Lattice gas on the edge-centred cubic lattice, with a hard core, V₂, V₃ and ε_A

The infinite edge-centred cubic lattice consists of the integer points (x, y, z) with no odd coordinate (type A) or one (type B), with metric R² = x² + y² + z². Each site has an occupation n = 0 or 1, and H = Σ V nᵢnⱼ, counting each pair once, with couplings labelled by symmetry class. No two particles may form a pair of class 1. A particle also costs ε_A on type A.

class | R² | example | pairs per site
1 | 1 | (0,0,0) to (1,0,0), A–B | 3/2
2 | 2 | (1,0,0) to (0,1,0), B–B | 3
3 | 4 | (0,1,0) to (2,1,0), B–B, no site at its midpoint | 3/2

Bound the least energy per site E₀ at each density θ from 0 to close packing, for (V₂, V₃, ε_A) = (6, 1, 4), (5, 1, 0) and (5, 1, 5).

With spatial averages θ = ⟨n⟩ and P = ⟨nᵢnⱼ⟩, the energy per site is E = 3V₂P₂ + (3/2)V₃P₃ + (1/4)ε_A θ_A. An inequality that holds in every state of a small cluster can be averaged over all the cluster's symmetry images. That makes it a linear constraint on these moments in any configuration, periodic or not. Below, a, b, c, … are the values on a cluster's sites, in order, and brackets give the classes of their pairs. Coexisting domains of two structures attain the chord between their points (θ, E). Kanamori's method proves a chord to be E₀ by writing E minus the chord as a sum of nonnegative terms. Overall θ = (θ_A + 3θ_B)/4.

For (6, 1, 4), E = θ_A + 18P₂ + (3/2)P₃. A search of periodic cells suggests these structures, with moments (θ_A, θ_B, P₂, P₃):
I: the empty lattice; (0, 0, 0, 0); θ = 0, E = 0
II: particles only at (1,2,0), (3,2,0), (0,0,1), (2,1,2), (2,3,2), (0,0,3), with periods (4,0,0), (0,4,0), (0,0,4) (32-site cell, space group Pm-3n); (0, 1/4, 0, 0); θ = 3/16, E = 0
III: particles only at (0,1,0), (1,0,2), with periods (2,0,0), (0,2,0), (0,0,4) (8-site cell, space group P4₂/mmc); (0, 1/3, 0, 1/6); θ = 1/4, E = 1/4
IV: particles only at (0,0,0), (2,1,0), (1,2,0), (2,0,1), (0,2,1), (1,0,2), (0,1,2), with periods (2,2,2), (2,−2,2), (−2,2,2) (16-site cell, space group Im-3m); (1/4, 1/2, 1/4, 0); θ = 7/16, E = 19/4
V: particles only at (0,1,0), (0,0,1), (1,0,2), (0,0,3), with periods (2,0,0), (0,2,0), (0,0,4) (8-site cell, space group P4₂/mmc); (0, 2/3, 1/3, 1/2); θ = 1/2, E = 27/4
VI: vacancies only at (0,0,0), (2,0,0), (2,1,0), (0,2,0), (2,2,0), (2,3,0), (0,0,1), (0,0,2), (2,0,2), (0,2,2), (1,2,2), (2,2,2), (3,2,2), (0,0,3), with periods (4,0,0), (0,4,0), (0,0,4) (32-site cell, space group Pm-3n); (0, 3/4, 1/2, 1/2); θ = 9/16, E = 39/4
VII: vacancies on type A and particles on type B; (0, 1, 1, 1); θ = 3/4, E = 39/2

Chord I–II is exact, as E = θ_A + 18P₂ + (3/2)P₃ ≥ 0.
On the square a (1,0,0), b (0,1,0), c (2,1,0), d (1,2,0) [types BBBB; ab, ac, bd, cd in class 2; ad, bc in 3], the integer N = a+b+c+d has ⟨N⟩ = 4θ_B and ⟨N²⟩ = 4θ_B + 8P₂ + 4P₃, so (N−1)(N−2) ≥ 0 gives L₁ = 1 − 4θ_B + 4P₂ + 2P₃ ≥ 0.
Chord II–III is exact, as E − (4θ − 3/4) = (3/4)L₁ + 15P₂ ≥ 0.
On the tetrahedron a (0,0,0), b (1,0,0), c (0,1,0), d (0,0,1) [types ABBB; ab, ac, ad excluded; bc, bd, cd in 2], N = a+b+c+d has ⟨N⟩ = θ_A + 3θ_B and ⟨N²⟩ = θ_A + 3θ_B + 6P₂, so (N−1)(N−2) ≥ 0 gives L₂ = 1 − θ_A − 3θ_B + 3P₂ ≥ 0.
Chord III–IV is exact, as E − (24θ − 23/4) = (3/4)L₁ + 5L₂ ≥ 0.
On (0,0,0), (1,0,0), (0,1,0) [types ABB; ab, ac excluded; bc in 2], (a+b+c−1)(a+b+c−2) ≥ 0 gives L₃ = 1 − θ_A − 2θ_B + P₂ ≥ 0.
On the sites of L₁, N = a+b+c+d has ⟨N⟩ = 4θ_B and ⟨N²⟩ = 4θ_B + 8P₂ + 4P₃, so (N−2)(N−3) ≥ 0 gives L₄ = 3 − 8θ_B + 4P₂ + 2P₃ ≥ 0.
Chord IV–V is exact, as E − (32θ − 37/4) = 4L₂ + 3L₃ + (3/4)L₄ ≥ 0.
Chord V–VI is exact, as E − (48θ − 69/4) = 15L₃ + (3/4)L₄ + 4θ_A ≥ 0.
On (0,1,0), (2,1,0) [types BB; in class 3], L₅ = ⟨(1−a)(1−b)⟩ = 1 − 2θ_B + P₃ ≥ 0.
Chord VI–VII is exact, as E − (52θ − 39/2) = 18L₃ + (3/2)L₅ + 6θ_A ≥ 0.
Also 3/4 − θ = (1/4)L₃ + (1/4)(1 − θ_B) + (1/4)(1 − P₂), so VII is close-packed.

So at chemical potential μ the ground state has θ = 3/16 for 0 < μ < 4, θ = 1/4 for 4 < μ < 24, θ = 7/16 for 24 < μ < 32, θ = 1/2 for 32 < μ < 48 and θ = 9/16 for 48 < μ < 52. A linear program at fixed θ also bounds E₀, starting from the range that the one-site moments leave each term alone (Fréchet's inequalities). The table gives its bound at the θ of II, III, IV, V, VI and VII as larger clusters are admitted, and the worst gap there, relative to |E| = 39/2 of VII.

θ | 3/16 | 1/4 | 7/16 | 1/2 | 9/16 | 3/4 | gap
each term alone (Fréchet) | 0 | 0 | 1/4 | 1/2 | 3/4 | 15/2 | 62%
plus L on ≤ 3 sites | 0 | 0 | 13/4 | 13/2 | 39/4 | 39/2 | 7.7%
plus L on ≤ 4 sites | 0 | 1/4 | 19/4 | 27/4 | 39/4 | 39/2 | 0

For (5, 1, 0), E = 15P₂ + (3/2)P₃. The candidates are:
I: θ = 0, E = 0
VIII: particles on type A and vacancies on type B; (1, 0, 0, 0); θ = 1/4, E = 0
IV: θ = 7/16, E = 15/4
V: θ = 1/2, E = 23/4
VI: θ = 9/16, E = 33/4
VII: θ = 3/4, E = 33/2

Chord I–VIII is exact, as E = 15P₂ + (3/2)P₃ ≥ 0.
Chord VIII–IV is exact, as E − (20θ − 5) = 5L₂ + (3/2)P₃ ≥ 0.
Chord IV–V is exact, as E − (32θ − 41/4) = 2L₂ + 6L₃ + (3/4)L₄ ≥ 0.
Chord V–VI is exact, as E − (40θ − 57/4) = 12L₃ + (3/4)L₄ + 2θ_A ≥ 0.
Chord VI–VII is exact, as E − (44θ − 33/2) = 15L₃ + (3/2)L₅ + 4θ_A ≥ 0.
So θ = 1/4 for 0 < μ < 20, θ = 7/16 for 20 < μ < 32, θ = 1/2 for 32 < μ < 40 and θ = 9/16 for 40 < μ < 44. At θ = 3/4 the linear program's bound, with Fréchet's inequalities always kept, drops from 33/2 to 21/2 without L₃. No other single L matters there.

For (5, 1, 5), E = (5/4)θ_A + 15P₂ + (3/2)P₃. The candidates are:
I: θ = 0, E = 0
II: θ = 3/16, E = 0
III: θ = 1/4, E = 1/4
IX: particles only at (0,0,−1), (0,1,0), (0,3,0), (0,0,1), (1,0,2), (1,2,2), with periods (2,2,0), (2,−2,0), (2,0,4) (16-site cell, space group Fmmm); (0, 1/2, 1/6, 1/6); θ = 3/8, E = 11/4
IV: θ = 7/16, E = 65/16
V: θ = 1/2, E = 23/4
VI: θ = 9/16, E = 33/4
VII: θ = 3/4, E = 33/2

Chord I–II is exact, as E = (5/4)θ_A + 15P₂ + (3/2)P₃ ≥ 0.
Chord II–III is exact, as E − (4θ − 3/4) = (3/4)L₁ + (1/4)θ_A + 12P₂ ≥ 0.
Chord III–IX is exact, as E − (20θ − 19/4) = (3/4)L₁ + 4L₂ + (1/4)θ_A ≥ 0.
Chord IX–IV is exact, as E − (21θ − 41/8) = (9/16)L₁ + 4L₂ + (3/16)L₄ ≥ 0.
Chord IV–V is exact, as E − (27θ − 31/4) = (13/4)L₂ + (9/4)L₃ + (3/4)L₄ ≥ 0.
Chord V–VI is exact, as E − (40θ − 57/4) = 12L₃ + (3/4)L₄ + (13/4)θ_A ≥ 0.
Chord VI–VII is exact, as E − (44θ − 33/2) = 15L₃ + (3/2)L₅ + (21/4)θ_A ≥ 0.
So θ = 3/16 for 0 < μ < 4, θ = 1/4 for 4 < μ < 20, θ = 3/8 for 20 < μ < 21, θ = 7/16 for 21 < μ < 27, θ = 1/2 for 27 < μ < 40 and θ = 9/16 for 40 < μ < 44. At θ = 3/4 the linear program's bound drops from 33/2 to 93/8 without L₃. No other single L matters there.

The searches whose results were kept took 0.03 s, with candidate clusters and inequalities already listed.